Casimir bounds for Mn₁₃ as a 13-site fragment of the simple cubic lattice

Sites 1, 5…10 are Mn²⁺ (s = 5/2); sites 2, 3, 4, 11, 12, 13 are Mn³⁺ (s = 2). H = Σ J Sᵢ·Sⱼ over 21 bonds (model values, cm⁻¹):
J = 10 on 2–3, 3–4
J = 4 on 2–5, 2–8, 4–7, 4–10, 6–12, 9–12, 11–12, 12–13
J = 2 on 1–3, 3–6, 3–9, 5–6, 5–11, 6–7, 7–13, 8–9, 8–11, 9–10, 10–13
Bound E₀, the lowest of its 4.4×10⁹ energies, by splitting H into solvable pieces.

Bounds, including those in the coupled state's steps, are rounded outwards (lower ones down, upper ones up). Gaps, the slack and its shares come from the printed numbers.

If H is a sum of pieces, E₀ is at least the sum of their lowest eigenvalues. S(A) sums the spins on the sites A, so S(A)² = Σ s(s+1) + 2Σ Sᵢ·Sⱼ. Two such spins of sizes a and b, coupled to c (written a ⊗ b → c), have S(A)·S(B) = [c(c+1) − a(a+1) − b(b+1)]/2. Images are under the 4 symmetries generated by (2 4)(5 7)(8 10)(11 13) and (5 8)(6 9)(7 10).

Minimizing each bond, E₀ ≥ −7×2×2×(5/2 + 1) − 2×10×2×(2 + 1) − 6×4×2×(5/2 + 1) − 4×2×(5/2)×(5/2 + 1) − 2×4×2×(2 + 1) = −504. That would need S₃·S(1,2,4,6,9) = −3×7 − 2×6 = −33, below its minimum −25.

A star is a site with some of its neighbours. A linear program shares the couplings among stars:
  2 S₆·S(3,5,7,12) ≥ −2×(5/2)×(9 + 1) = −50; likewise S₉·S(3,8,10,12)
  2 S₁₂·S(6,9,11,13) ≥ −2×2×(9 + 1) = −40
  4 S₂·S(3,5,8) ≥ −4×2×(7 + 1) = −64; likewise S₄·S(3,7,10)
  2 S₃·S(1,2,4) ≥ −2×2×(13/2 + 1) = −30
  2 S₁₁·S(5,8,12) ≥ −2×2×(7 + 1) = −32; likewise S₁₃·S(7,10,12)
  4 S₃·S(2,4) ≥ −4×2×(4 + 1) = −40
Pairs in several pieces get their full J: 2×4 + 2 = 10 on 2–3; 2×2 = 4 on 6–12, 11–12 (and pairs equivalent by symmetry). So E₀ ≥ −2×50 − 40 − 2×64 − 30 − 2×32 − 40 = −402. Bicliques such as S(2,6)·S(3,5) gain nothing.

Any state's mean energy bounds E₀ from above. A collinear state with 3, 5, 7, 8, 10, 12 down satisfies every bond and gives −2×40 − 6×20 − 2×16 − 4×12.5 − 7×10 = −352. In a coupled state Sᵢ acts as gᵢS(A) (projection theorem), with g = 1 at first. Joining A to B adds the energy K times the product S(A)·S(B), where K = Σ J gᵢgⱼ over the bonds between them:
  Align S(1,4) to 9/2: g = 4/9 for s = 2 and 5/9 for s = 5/2.
  Align S(3,5,8) to 7: g = 2/7 for s = 2 and 5/14 for s = 5/2.
  Align S(6,9,11,13) to 9: g = 2/9 for s = 2 and 5/18 for s = 5/2.
  Align S(7,10) to 5: g = 1/2.
  S₂ with S(3,5,8), 2 ⊗ 7 → 5: product (30 − 6 − 56)/2 = −16, K = 10×(2/7) + 2×4×(5/14) = 40/7, energy −640/7; g scales by (6 − 16)/30 = −1/3 and 4/3.
  S(2,3,5,8) with S(7,10), 5 ⊗ 5 → 10: product (110 − 30 − 30)/2 = 25, K = 0, energy 0; g scales by 1/2 and 1/2.
  S(6,9,11,13) with S₁₂, 9 ⊗ 2 → 7: product (56 − 90 − 6)/2 = −20, K = 2×4×(5/18) + 2×4×(2/9) = 4, energy −80; g scales by (90 − 20)/56 = 5/4 and −1/4.
  S(1,4) with S(6,9,11,12,13), 9/2 ⊗ 7 → 23/2: product (143.75 − 24.75 − 56)/2 = 31.5, K = 0, energy 0; g scales by (24.75 + 31.5)/143.75 = 9/23 and 14/23.
  S(1,4,6,9,11,12,13) with S(2,3,5,7,8,10), 23/2 ⊗ 10 → 3/2: product (3.75 − 143.75 − 110)/2 = −125, K > 1.66568, energy < −208.21.
So E₀ ≤ −640/7 − 80 − 208.21 < −379.63, with S = 3/2.

method | certified E₀ | relative gap to −388.73
21 bonds | ≥ −504.00 | 30%
+ 91 stars | ≥ −402.00 | 3.4%
+ 11 bicliques | ≥ −402.00 | 3.4%
+ mixtures of S(A)², S(B)², S(A)·S(B) on pairs, ≤ 6 connected sites, stars or bicliques (0.6 s) | ≥ −402.00 | 3.4%
SDP, ⟨O†O⟩ ≥ 0 for O linear in the spins (31 moments, <0.1 s) | ≥ −513.34 | 32%
SDP, O quadratic (935 moments, 2 s) | ≥ −389.25 | 0.13%
collinear | ≤ −352.00 | 9.4%
coupled | ≤ −379.63 | 2.3%
matrix-product state (80 multiplets kept, S = 3/2, 4 s) | ≤ −388.73 | 0

Uncertified ⟨Sᵢ·Sⱼ⟩, averaged over images, in the matrix-product state (coupled state in brackets): −4.93 (−5.18) on 1–3, −4.63 (−4.36) on 2–3, −5.51 (−5.57) on 2–5, −4.91 (−5.03) on 3–6, −6.86 (−6.45) on 5–6, −5.57 (−5.16) on 5–11, −5.47 (−5.56) on 6–12, −4.40 (−4.44) on 11–12. The last split's slack, −388.73 + 402 = 13.27, divides among its pieces by how far their means in that state (from unrounded correlations) exceed their minima:
piece | mean | minimum | share with images
2 S₆·S(3,5,7,12) | −48.23 | −50 | 27%
4 S₃·S(2,4) | −37.0 | −40 | 23%
4 S₂·S(3,5,8) | −62.6 | −64 | 21%
2 S₁₁·S(5,8,12) | −31.10 | −32 | 14%
2 S₃·S(1,2,4) | −28.36 | −30 | 12%
2 S₁₂·S(6,9,11,13) | −39.50 | −40 | 4%
Rounding makes the shares total 101%.